An electron in a layer with an electric field, a magnetic field and a Robin wall: local-energy bounds

In effective atomic units, H = −½ d²/dz² − 0.25z + 0.125z² acts in the 1D continuum region 0 < z < 3, with ψ = 0 at z = 0 and ∂ψ/∂z = −½ψ at z = 3. The electric force is 0.25, towards the right wall. A magnetic field B = 0.5 lies in the plane of the walls, and the momentum along them centres its parabola at z = 0. Bound E, the lowest level, from both sides.

Bounds, including intermediate ones, are rounded outwards (lower ones down, upper ones up). Gaps and shortfalls come from the printed numbers.

Since −0.25z + 0.125z² ≥ −0.125, and the lowest level without it is at least 0.2627, E ≥ 0.1377.

Put z = 3x and write ψ = f(x). On 0 < x < 1,
  Hf = [−4f″ − (54x − 81x²)f]/72.
The boundary conditions are f(0) = 0 and f′(1) = −(3/2)f(1). If f > 0 inside, E lies between the extremes of the local energy e = Hf/f (Barta). For e to stay finite, f needs f″(0) = 0.

For f = a₀ + a₁x + a₂x² + a₃x³ that means a₀ = 0, a₂ = 0 and 3a₀ + 5a₁ + 7a₂ + 9a₃ = 0, so f = 9x − 5x³ = x(9 − 5x²). Then e = (40 − 162x + 243x² + 90x³ − 135x⁴)/(216 − 120x²), which is least near x = 0.30 and greatest at x = 1, so 0.071 ≤ E ≤ 19/24.

Degree 4 allows:
  f = x(7 − 10x² + 5x³) = 7x − 10x³ + 5x⁴,
  f′ = 7 − 30x² + 20x³,
  f″ = −60x + 60x²,
  72·Hf = 240x − 618x² + 567x³ + 540x⁴ − 1080x⁵ + 405x⁶,
  e = (80 − 206x + 189x² + 180x³ − 360x⁴ + 135x⁵)/(168 − 240x² + 120x³).
Expand both polynomials in x^j(1 − x)^(5 − j):
j | numerator | denominator | ratio
0 | 80 | 168 | 0.476
1 | 194 | 840 | 0.231
2 | 165 | 1440 | 0.115
3 | 311 | 1080 | 0.288
4 | 143 | 360 | 0.397
5 | 18 | 48 | 0.375
The denominators are positive, so f has no other zero and e is a weighted mean of the ratios. Rows 2 and 0, rounded outwards, prove 0.114 ≤ E ≤ 0.477. Subdivision sharpens that to 0.227 ≤ E ≤ 0.477, with e least near x = 0.44.

Degree 8 does better:
  f = x(23 − 20x² − 25x³ + 25x⁴ + 28x⁵ − 35x⁶ + 10x⁷) = 23x − 20x³ − 25x⁴ + 25x⁵ + 28x⁶ − 35x⁷ + 10x⁸,
  f′ = 23 − 60x² − 100x³ + 125x⁴ + 168x⁵ − 245x⁶ + 80x⁷,
  f″ = −120x − 300x² + 500x³ + 840x⁴ − 1470x⁵ + 560x⁶,
  72·Hf = 480x − 42x² − 137x³ − 2280x⁴ + 5610x⁵ − 5615x⁶ + 513x⁷ + 4158x⁸ − 3375x⁹ + 810x¹⁰,
  e = (480 − 42x − 137x² − 2280x³ + 5610x⁴ − 5615x⁵ + 513x⁶ + 4158x⁷ − 3375x⁸ + 810x⁹)/(1656 − 1440x² − 1800x³ + 1800x⁴ + 2016x⁵ − 2520x⁶ + 720x⁷).
Expand both polynomials in x^j(1 − x)^(9 − j):
j | numerator | denominator | ratio
0 | 480 | 1656 | 0.2899
1 | 4278 | 14904 | 0.2870
2 | 16807 | 58176 | 0.2889
3 | 35905 | 127224 | 0.2822
4 | 47181 | 169416 | 0.2785
5 | 40980 | 142272 | 0.2880
6 | 21726 | 76248 | 0.2849
7 | 7134 | 25632 | 0.2783
8 | 1415 | 4968 | 0.2848
9 | 122 | 432 | 0.2824
Rows 7 and 0 prove 0.2783 ≤ E ≤ 0.2899. Subdivision sharpens that to 0.2824 ≤ E ≤ 0.2899, with e least at x = 1.

The next level is Δ ≈ 1.14 higher. Polynomials fitted to flatten e about a numerical solution's energy, checked exactly, give:
degree | lower | upper | gap/Δ | seconds
5 | 0.22 | 0.35 | 0.11 | 0.01
7 | 0.2792 | 0.2886 | 0.0082 | 0.01
9 | 0.28341 | 0.28387 | 4.0e-4 | 0.02
11 | 0.283629 | 0.283645 | 1.4e-5 | 0.02
14 | 0.283637134 | 0.283637182 | 4.2e-8 | 0.03

At E ≈ 0.2836 the eigenfunction's series begins x − 0.851x³ − 1.13x⁴ + 1.23x⁵, and f/23 begins x − 0.870x³ − 1.09x⁴ + 1.09x⁵. The printed f of degree 8 has ⟨z⟩ ≈ 1.801, against 1.802 for the eigenfunction (both uncertified). Its bounds are 0.0066 Δ apart, while its mean energy is only 6.3e-7 Δ above E (from unrounded values). The comparison bound falls short of the best upper bound by 0.13 Δ (potential's minimum).

The lowest level of H + gz is concave in g, with slope ⟨z⟩. Local-energy bounds put it above 0.301624 at g = 0.01, above 0.265578 at g = −0.01 and below 0.283638 at g = 0. The two chords give 1.7986 ≤ ⟨z⟩ ≤ 1.8060.